Bounds on ground-state correlations in the ionic Hubbard model on the chain at n = 2/3

Spin-½ electrons move on an infinite one-dimensional lattice with sites A and B in each cell. Each cell's bonds, with the far end's cell offset in brackets, are A–B, B–A(1). Each site has two bonds.

  H = −Σ_bonds t T_ij + Σ_sites [U d_i + ε n_i],

with T_ij = Σ_σ (c†_iσ c_jσ + h.c.), n_i = n_i↑ + n_i↓ and d_i = n_i↑ n_i↓. Here t = 1 and U = 4; ε = −3 on A; ε = 3 on B. There are n = 2/3 electrons per site, or 4/3 per cell, and e is the ground-state energy per site. What can be proved about ⟨d(B0)⟩ and ⟨n(A0)⟩ and about other local means, in any ground state averaged over the translations and point symmetries of H? Sites are named by position, so B1 is site B of cell 1.

Bounds and proved ranges are rounded outwards (lower ends down, upper ends up). Percentages and ratios come from the printed numbers.

Averaging also over spin rotations changes none of the means bounded here. The state's expectation values (moments) have the given density, and obey four more kinds of constraint. Minimizing and maximizing a mean over all symmetric moments that do so is a semidefinite program, whose dual certifies the range.

Positivity: ⟨O†O⟩ ≥ 0 for every O on one bond, and for all linear combinations of the following. Operators are taken from windows: those of radius 0 to 5, counted in bonds, around the site B0 hold 1, 3, 5, 7, 9 and 11 sites. The largest supplies c_i; b_i. That of radius 3 supplies S_i; {n_i, n_i²}; c_i c_i; c†_i c_j; c_i c_j; ñ_i c_j; S_i c_j; c†_i c_j c_j; S_i S_j; S_i c_l. Here a pair i, j is a bond; l is two bonds from i; ñ_i = n_i − 1; b_iσ = (2n_i,−σ − 1)c_iσ; S is the spin. Adjoints and all spin components are included. Positivity is also imposed for all O on the sites A0 B0 A1 and B0 A1 B1. These involve 717 moments and give e ≥ −1.7418.

Energy: a ground state lies below every trial state. Uncorrelated sites, filled at random so as to minimize just the on-site terms, have energy −4/3. A Hartree–Fock state (local spins up to 0.34, a net spin of 0.17 per site) gives e ≤ −1.6974. Matrix-product states of bond dimension 16, 40 and 100 give e ≤ −1.7249, −1.7261 and −1.7263. So the moments' energy is held below −1.7263.

Stationarity: ⟨[H, O]⟩ = 0 for every number-conserving O. A search among O of low degree gave 32 independent equations with no new moments, raising the bound to −1.7416. Examples follow. We write P_ij = c†_i↑ c†_i↓ c_j↓ c_j↑ + h.c., X_ij = Σ_σ (c†_iσ c_jσ + h.c.) n_i,−σ, Y_ij = Σ_σ (c†_iσ c_jσ + h.c.)(n_i,−σ − n_j,−σ)², S_ij = ½ c†_i σ c_j + h.c. (σ being the Pauli matrices) and R_kij = c†_k↑ c†_k↓ (c_i↓ c_j↑ + c_j↓ c_i↑) + h.c.
O = Σ_σ c†_iσ c_jσ − h.c., with i = B1, j = A1, gives after merging equivalent terms
  −2⟨n(A1)⟩ + 2⟨n(B1)⟩ + 6⟨T(A1,B1)⟩ − 4⟨X(A1,B1)⟩ + 4⟨X(B1,A1)⟩ − ⟨T(A1,A2)⟩ + ⟨T(B0,B1)⟩ = 0.
From the best trial state's unrounded means these terms are about −2.36154, 0.30512, 3.78144, −1.51484, 0.14800, −0.52065 and 0.16223, with sum −0.00024. Without stationarity, the moments found at the lowest and highest ⟨d(B0)⟩ make it −0.43 and 0.50.
O = Σ_σ n_i,−σ c†_iσ c_jσ − h.c., with i = B1, j = A1, gives after merging equivalent terms
  4⟨d(B1)⟩ − ⟨n(A1) n(B1)⟩ + 4⟨S(A1)·S(B1)⟩ + 2⟨P(A1,B1)⟩ − 2⟨X(A1,B1)⟩ + 8⟨X(B1,A1)⟩ + 2⟨Y(A1,B1)⟩ + ⟨X(B0,B1)⟩ − 0.5⟨n(B1) T(A1,A2)⟩ + 2⟨S(B1)·S(A1,A2)⟩ + ⟨R(B1,A1,A2)⟩ = 0.
From the best trial state's unrounded means these terms are about 0.01, −0.14, −0.24, 0.06, −0.76, 0.30, 0.81, 0.01, 0.0004, −0.14 and 0.09, which cancel to two decimals. Without stationarity, the moments found at the lowest and highest ⟨d(B0)⟩ make it −0.49 and 0.49.
O = Σ_σ n_i,−σ c†_iσ c_jσ − h.c., with i = A1, j = B1, gives after merging equivalent terms
  4⟨d(A1)⟩ − ⟨n(A1) n(B1)⟩ + 4⟨S(A1)·S(B1)⟩ + 2⟨P(A1,B1)⟩ − 4⟨X(A1,B1)⟩ − 2⟨X(B1,A1)⟩ + 2⟨Y(A1,B1)⟩ + ⟨X(A1,A2)⟩ − 0.5⟨n(A1) T(B0,B1)⟩ + 2⟨S(A1)·S(B0,B1)⟩ + ⟨R(A1,B0,B1)⟩ = 0.
From the best trial state's unrounded means these terms are about 0.88, −0.14, −0.24, 0.06, −1.51, −0.07, 0.81, 0.42, −0.06, −0.24 and 0.09, which cancel to two decimals. Without stationarity, the moments found at the lowest and highest ⟨d(B0)⟩ make it 0.04 and −0.07.

Stability: the state is a ground state of H − μN for some chemical potential μ, so ⟨O†[H − μN, O]⟩ ≥ 0. This is imposed for linear combinations of one-site operators from the window of radius 3. Since μ is unknown, they have to conserve N. For Hermitian O it is the sum rule ⟨[O, [H, O]]⟩ ≥ 0:
  O = d(B0) gives 2⟨X(B0,A0)⟩ ≥ 0;
  O = n(B0) gives 2⟨T(A0,B0)⟩ ≥ 0.

The table has the proved ranges as constraints are added, and then as some are weakened again.
constraints | ⟨d(B0)⟩ | ⟨n(A0)⟩ | seconds
single bonds and energy | 0.0000 to 0.0513 | 0.9431 to 1.2897 | <0.1
positivity and energy | 0.0000 to 0.0100 | 1.1198 to 1.2251 | 2
+ stationarity | 0.0022 to 0.0058 | 1.1686 to 1.1864 | 2
+ stability | 0.0022 to 0.0058 | 1.1686 to 1.1864 | 2
all four, with the mean-field ceiling −1.6974 | 0.0018 to 0.0112 | 1.1558 to 1.1990 | 2
no energy ceiling | 0.0000 to 0.4010 | 0.2732 to 1.2396 | 2
no energy ceiling and no stability | 0.0000 to 0.6419 | 0.0227 to 1.2396 | 3
For ⟨d(B0)⟩, stationarity narrows the range by 64%. With no ceiling it is 111 times as wide, and there stability cuts 38% of the range. For ⟨n(A0)⟩, stationarity narrows the range by 83%. With no ceiling it is 54 times as wide, and there stability cuts 21% of the range.

With all constraints, the proved ranges are these, beside uncertified values.
mean | bonds apart | proved range | best trial state | mean field
⟨n(A0)⟩ | 0 | 1.1686 to 1.1864 | 1.1808 | 1.2015
⟨n(B0)⟩ | 0 | 0.147 to 0.165 | 0.153 | 0.132
⟨d(B0)⟩ | 0 | 0.0022 to 0.0058 | 0.0027 | 0.0042
⟨d(A0)⟩ | 0 | 0.208 to 0.226 | 0.220 | 0.242
⟨T(A0,B0)⟩ | 1 | 0.609 to 0.665 | 0.630 | 0.586
⟨T(A0,A1)⟩ | 2 | 0.407 to 0.686 | 0.521 | 0.373
⟨T(B0,B1)⟩ | 2 | 0.134 to 0.213 | 0.162 | 0.178
⟨T(A0,B1)⟩ | 3 | −0.030 to 0.212 | 0.051 | 0.162
⟨S(A0)·S(B0)⟩ | 1 | −0.068 to −0.052 | −0.059 | −0.036
⟨S(B0)·S(B1)⟩ | 2 | −0.014 to 0.006 | −0.002 | −0.003
⟨S(A0)·S(A1)⟩ | 2 | −0.233 to 0.123 | −0.143 | 0.112
⟨S(A0)·S(B1)⟩ | 3 | −0.064 to 0.079 | 0.008 | −0.005
⟨n(A0) n(B0)⟩ | 1 | 0.128 to 0.150 | 0.136 | 0.115
⟨n(A0) n(A1)⟩ | 2 | 1.289 to 1.400 | 1.358 | 1.398
⟨n(B0) n(B1)⟩ | 2 | 0.004 to 0.047 | 0.017 | 0.013
⟨P(A0,B0)⟩ | 1 | 0.0294 to 0.0358 | 0.0316 | 0.0427

The sign of the spin correlation is antiferromagnetic for ⟨S(A0)·S(B0)⟩, and left open for ⟨S(B0)·S(B1)⟩, ⟨S(A0)·S(A1)⟩ and ⟨S(A0)·S(B1)⟩. The ranges prove, for instance, ⟨n(A0)⟩ > ⟨n(B0)⟩, ⟨d(A0)⟩ > ⟨d(B0)⟩, ⟨T(A0,A1)⟩ > ⟨T(B0,B1)⟩ and ⟨n(A0) n(A1)⟩ > ⟨n(B0) n(B1)⟩. They exclude the mean-field value of 8 of these means. The energy itself is known to 3.9% of the 0.3930 gained over the uncorrelated sites: −1.7416 ≤ e ≤ −1.7263.